Moment hierarchy for the spin-1/2 XYZ model in a field on the ruby lattice, J = (1, 1), η = 0.8, Δ = 0.2, h = 2.5

Spins 1/2 with Pauli matrices X, Y, Z sit on the infinite ruby lattice (3.4.6.4). Its 2D cell has six sites (A1 to A6), and A4(0,1) is A4 shifted by (0,1) cells. Each cell's twelve bonds form two symmetry classes:
class 1, J₁ = 1: A1–A3, A1–A6, A2–A4, A2–A5, A3–A6, A4–A5 (making triangles)
class 2, J₂ = 1: A1–A2, A1–A4(0,1), A2–A3(−1,0), A3–A5(0,1), A4–A6(−1,0), A5–A6 (making hexagons)
H = Σ J (XᵢXⱼ + η YᵢYⱼ + Δ ZᵢZⱼ) − h Σ Zᵢ counts each bond once, with η = 0.8, Δ = 0.2 and h = 2.5. Bound the ground-state energy per site, e.

Bounds and proved ranges are rounded outwards (lower ends down, upper ends up). Gaps and percentages come from the printed numbers.

Let x₁, x₂ be the means of ⟨XX⟩ over each class, y₁, y₂ those of ⟨YY⟩ over each class, z₁, z₂ those of ⟨ZZ⟩ over each class and m that of ⟨Z⟩ over the sites. Then e = x₁ + x₂ + 0.8 y₁ + 0.8 y₂ + 0.2 z₁ + 0.2 z₂ − 2.5 m. Let each bond take the field 0.625 |J| from each end. One bond splits into blocks with ZZ = −1 and 1, with levels −2, 1.6, 0.2 ± √1.6025. Term by term, e ≥ −2 × 2 = −4.0000.

Any state bounds e from above. These repeat a unit along the given cell vectors, perhaps with commuting or disjoint gates on top, so that interval arithmetic can evaluate them on the infinite lattice.
optimized unit | repeated by | e ≤
18 unentangled spins | (1,1) (1,−2) | −2.2716
twelve spins with 24 commuting gates exp(−iθSᶻSᶻ), one a bond, in local axes | (1,0) (1,−2) | −2.2970
one 15-site and one 3-site cluster | (1,1) (1,−2) | −2.2988
one 15-site and one 3-site cluster joined by four 4-site and one 2-site gate | (1,1) (1,−2) | −2.3240

The matrix ⟨P†Q⟩ over any list of operators is positive semidefinite in every state. A ground state averaged over symmetries keeps its energy, so entries can be equated under translations and 12 point operations, and many vanish or coincide by spin symmetries and time reversal. Optimizing over the remaining entries, or moments, is a semidefinite program, whose dual certificate is verified in interval arithmetic. The list is centred on A1, with 1 included, and reach is the sum of an operator's sites' distances from the centre, in bonds. For example, with A1, A3, A2, A6 as sites 0 to 3, the matrix's real part includes
P \ Q | X₀ | X₁ | X₂ | iZ₀Y₂ | iZ₀Y₃
X₀ | 1 | x₁ | x₂ | y₂ | y₁
X₁ | x₁ | 1 | ⟨X₁X₂⟩ | 0 | 0
X₂ | x₂ | ⟨X₁X₂⟩ | 1 | −z₂ | 0
iZ₀Y₂ | y₂ | 0 | −z₂ | 1 | ⟨Y₂Y₃⟩
iZ₀Y₃ | y₁ | 0 | 0 | ⟨Y₂Y₃⟩ | 1

rung | operators added (how many) | moments | e ≥ | relative gap to −2.3240 | seconds
1 | X, Y, Z to reach 1 (15); H's own bond strings to reach 1 (12) | 32 | −2.6149 | 13% | <0.1
2 | X, Y, Z to reach 2 (39); H's own bond strings to reach 3 (45) | 317 | −2.5520 | 9.8% | 0.1
3 | other Pauli strings on bonds to reach 2 (30) | 377 | −2.4540 | 5.6% | 0.1
4 | products of spins two steps apart to reach 2 (117) | 1039 | −2.4059 | 3.5% | 0.7
5 | three-spin products to reach 2 (162) | 1354 | −2.3983 | 3.2% | 2
6 | X, Y, Z to reach 4 (123); H's own bond strings to reach 5 (102); other Pauli strings on bonds to reach 4 (108); products of spins two steps apart to reach 3 (171) | 6940 | −2.3773 | 2.3% | 66
Three-spin products live on connected triples.

Starting from rung 5's −2.3983, each group of operators is either dropped or extended by one shell, and the extensions' gains were used to choose rung 6:
operators | e ≥ if dropped | next reach (how many) | moments | e ≥ if extended
X, Y, Z | −2.4007 | 3 (75) | 2243 | −2.3908
H's own bond strings | −2.4041 | 4 (54) | 1604 | −2.3944
other Pauli strings on bonds | −2.3992 | 3 (90) | 2256 | −2.3933
products of spins two steps apart | −2.4278 | 3 (171) | 1982 | −2.3903
three-spin products | −2.4059 | 3 (432) | 3032 | −2.3893
Dropping products of spins two steps apart costs most, 0.0295 or 40% of that rung's gap. Of the extensions that were run, that of three-spin products gains most, 0.009 or 12% of that rung's gap. Adding other Pauli strings on bonds gained 0.098 at first, but only 0.0009 of that is lost by dropping them now.

Rung 6 raises the −4.0000 found by hand to −2.3773, with a separate certificate that isn't printed. So −2.3773 ≤ e ≤ −2.3240, which is 0.0524 to 0.1057 below the unentangled state's −2.2716. Diagonalizing 12 sites with periods (1,0) (1,−2) gives an uncertified −2.3319. Minimizing and maximizing a mean under rung 5 and e ≤ −2.3240 bounds it too.
symmetry-averaged mean | rung 6, uncertified | best trial state | proved range
x₁ | −0.213 | −0.199 | −0.304 to −0.066
x₂ | −0.472 | −0.449 | −0.706 to −0.197
y₁ | −0.146 | −0.103 | not run
y₂ | −0.296 | −0.213 | not run
z₁ | 0.249 | 0.339 | not run
z₂ | 0.193 | 0.307 | not run
m | 0.571 | 0.621 | 0.362 to 0.774
XX on A1–A5 (2 steps) | 0.210 | not run | 0.015 to 0.367
XX on A1–A4 (2 steps) | 0.186 | not run | −0.065 to 0.321
XX on A1–A5(1,0) (3 steps) | −0.312 | not run | −0.816 to 0.569
XX on A1–A5(−1,1) (3 steps) | −0.449 | not run | not run
XX on A1–A2(1,−1) (4 steps) | 0.202 | not run | not run

At other values of h, rung 5 and a state with commuting gates, its repeating unit and angles chosen afresh for each row, give these bounds, beside some of the rung's uncertified means:
h | e ≥ | e ≤ | relative gap | m | XX on A1–A5
1 | −1.8484 | −1.6756 | 10% | 0.18 | 0.26
1.5 | −1.9689 | −1.8181 | 8.3% | 0.30 | 0.25
2 | −2.1514 | −2.0149 | 6.8% | 0.43 | 0.24
3 | −2.7144 | −2.6564 | 2.2% | 0.72 | 0.17
3.5 | −3.1136 | −3.1060 | 0.24% | 0.98 | 0.05
4.5 | −4.1061 | −4.1046 | 0.037% | 1.00 | 0.02